When does the tail 1/r⁴ + 1/r⁶ + 2/r⁸ outside a hard core first bind in the d wave? Pointwise and averaged bounds

Take H = −∇² − g v(r) (ħ = 1, mass ½) in the continuum in three dimensions, with v(r) = 1/r⁴ + 1/r⁶ + 2/r⁸ outside a hard core at r = 1, where the wavefunction vanishes. Bound states with ℓ = 2 appear at g = g₁, g₂, …. Write the radial function at zero energy as f/r³, and bound g₁ by iterating from f₀ = 1 − 1/r². Compare the start 1 − 1/r⁴, and the case of ℓ = 3.

Bounds are rounded outwards (lower ones down, upper ones up), and Temple's parameter ρ is rounded down. Errors and gaps come from the printed numbers.

Let h = Gf be the bounded solution of −h″ + 4h′/r = v f with h(1) = 0. G has a positive kernel and eigenvalues 1/gⱼ, so g₁ lies between the extremes of f/Gf for any positive f (Collatz–Wielandt). Put fₙ₊₁ = Gfₙ.

v f₀ = 1/r⁴ + 1/r⁸ − 2/r¹⁰
f₁ = 809/12012 − 1/(14r²) − 1/(66r⁶) + 1/(52r⁸)
f₀/f₁ has its minimum 1/(809/12012) = 12012/809 ≈ 14.848 at r = ∞, and has its maximum, from the slopes, 2/(80/1001) = 1001/40 = 25.025 at r = 1. Indeed f₀ − (12012/809)f₁ = 7z²(1 − z²)(7 + 7z² + 33z⁴)/809 ≥ 0, with z = 1/r. Then f₂, f₃ and f₄ are found in the same way, but not written out.

G is symmetric, so aᵢ₊ⱼ = ∫₁^∞ v fᵢ fⱼ dr/r⁴ depends only on i + j, and each aₖ/aₖ₊₁ is a Rayleigh quotient above g₁.
a₀ = 1/7 − 1/9 + 1/11 − 3/13 + 2/15 = 1136/45045 ≈ 0.02521923
a₁ = 809/84084 − 1/126 + 809/132132 − 443/26026 + 59/5460 − 1/1122 + 85/32604 − 1/546 ≈ 0.0014761837, a₀/a₁ = 22955933/1343704 ≈ 17.08407
a₂ ≈ 0.000087090235, a₁/a₂ ≈ 16.95005
a₃ ≈ 5.1504844×10⁻⁶, a₂/a₃ ≈ 16.90913
a₄ ≈ 3.0484314×10⁻⁷, a₃/a₄ ≈ 16.89552

Temple's inequality needs a number ρ ≤ g₂. Here Tr G = ∫₁^∞ r v (1 − 1/r⁵) dr/5 = 359/2772 ≈ 0.12951, so g₁ ≤ a₁/a₂ ≤ 16.96 gives g₂ ≥ 1/(359/2772 − 1/16.96) ≥ 14.1, which is no use, being below g₁. Likewise Tr G² ≈ 0.0041950 gives g₂ ≥ 37.3. With ρ = 37.3, g₁ ≥ (ρaₖ₊₁ − aₖ)/(ρaₖ₊₂ − aₖ₊₁) if the numerator is positive, and k = 0 gives about 0.0298424/0.00177228. The row for fₙ gives the extremes of fₙ₋₁/fₙ, and then Temple's lower and Rayleigh's upper bound from the unrounded moments up to a₂ₙ, each pair with its relative gap.

iterate | least ratio | greatest | gap/g₁ | Temple | Rayleigh | gap/g₁
f₁ | 14.8 | 25.1 | 61% | 16.838 | 16.951 | 0.67%
f₂ | 15.8 | 18.2 | 14% | 16.8842 | 16.8956 | 0.068%
f₃ | 16.41 | 17.23 | 4.9% | 16.88776 | 16.88915 | 0.0082%
f₄ | 16.69 | 17.00 | 1.8% | 16.888164 | 16.88835 | 0.0011%

A validated node count gives 16.888220 < g₁ < 16.888221, and g₂ ≈ 46.87. Measured from the middle of that interval, the last step divided the least ratio's error by 2.4 and Rayleigh's by 7.2. Knowing g₂ ≥ 46.8 would raise Temple's bound at f₂ to 16.88783, and cut its error from 0.024% to 0.0023%.

Starting instead from f₀ = 1 − 1/r⁴:
v f₀ = 1/r⁴ + 1/r⁶ + 1/r⁸ − 1/r¹⁰ − 2/r¹²
f₁ = 164701/1801800 − 1/(14r²) − 1/(36r⁴) − 1/(66r⁶) + 1/(104r⁸) + 1/(75r¹⁰)
f₀/f₁ has its minimum 1/(164701/1801800) = 1801800/164701 ≈ 10.940 at r = ∞, and has its maximum, from the slopes, 4/(6064/45045) = 45045/1516 ≈ 29.713 at r = 1. Indeed f₀ − (1801800/164701)f₁ = 3z²(1 − z²)(42900 + 4683z² + 13783z⁴ + 8008z⁶)/164701 ≥ 0, with z = 1/r. Then f₂ is found in the same way, but not written out.
a₀ = 1/7 + 1/9 − 2/13 − 1/5 + 1/17 + 2/19 = 84928/1322685 ≈ 0.06420879
a₁ ≈ 0.0036573452, a₀/a₁ ≈ 17.55612
a₂ ≈ 0.00021376888, a₁/a₂ ≈ 17.10888
So a₁/a₂ gives g₁ ≤ 17.11, an error of 1.3% instead of 0.37%, and f₁/f₂ lies between 14.4 and 19.1, a gap of 28% instead of 14%.

For ℓ = 3, the radial function is f/r⁴, −h″ + 6h′/r = v f with h(1) = 0, and aᵢ₊ⱼ = ∫₁^∞ v fᵢ fⱼ dr/r⁶. From f₀ = 1 − 1/r²:
v f₀ = 1/r⁴ + 1/r⁸ − 2/r¹⁰
f₁ = 121/2340 − 1/(18r²) − 1/(78r⁶) + 1/(60r⁸)
f₀/f₁ has its minimum 1/(121/2340) = 2340/121 ≈ 19.339 at r = ∞, and has its maximum, from the slopes, 2/(32/585) = 585/16 = 36.5625 at r = 1. Indeed f₀ − (2340/121)f₁ = 3z²(1 − z²)(3 + 3z² + 13z⁴)/121 ≥ 0, with z = 1/r. Then f₂ is found in the same way, but not written out.
a₀ = 1/9 − 1/11 + 1/13 − 1/5 + 2/17 = 1616/109395 ≈ 0.01477216
a₁ = 121/21060 − 1/198 + 121/30420 − 67/5850 + 23/3060 − 1/1482 + 11/5460 − 1/690 ≈ 0.00062659155, a₀/a₁ = 180741015/7666504 ≈ 23.57542
a₂ ≈ 0.000026898827, a₁/a₂ ≈ 23.29438
a₃ ≈ 1.1593593×10⁻⁶, a₂/a₃ ≈ 23.20146
a₄ ≈ 5.0041464×10⁻⁸, a₃/a₄ ≈ 23.16797
Tr G² ≈ 0.0023234 and g₁ ≤ a₁/a₂ ≤ 23.3 allow ρ = 45.5. Temple's quotient at f₂ is about 0.0000258520/(1.11753×10⁻⁶), so the moments give 23.133 ≤ g₁ ≤ 23.168, while f₁/f₂ lies between 20.9 and 25.4. These gaps are 0.15% and 19% of the node count's g₁ ≈ 23.15.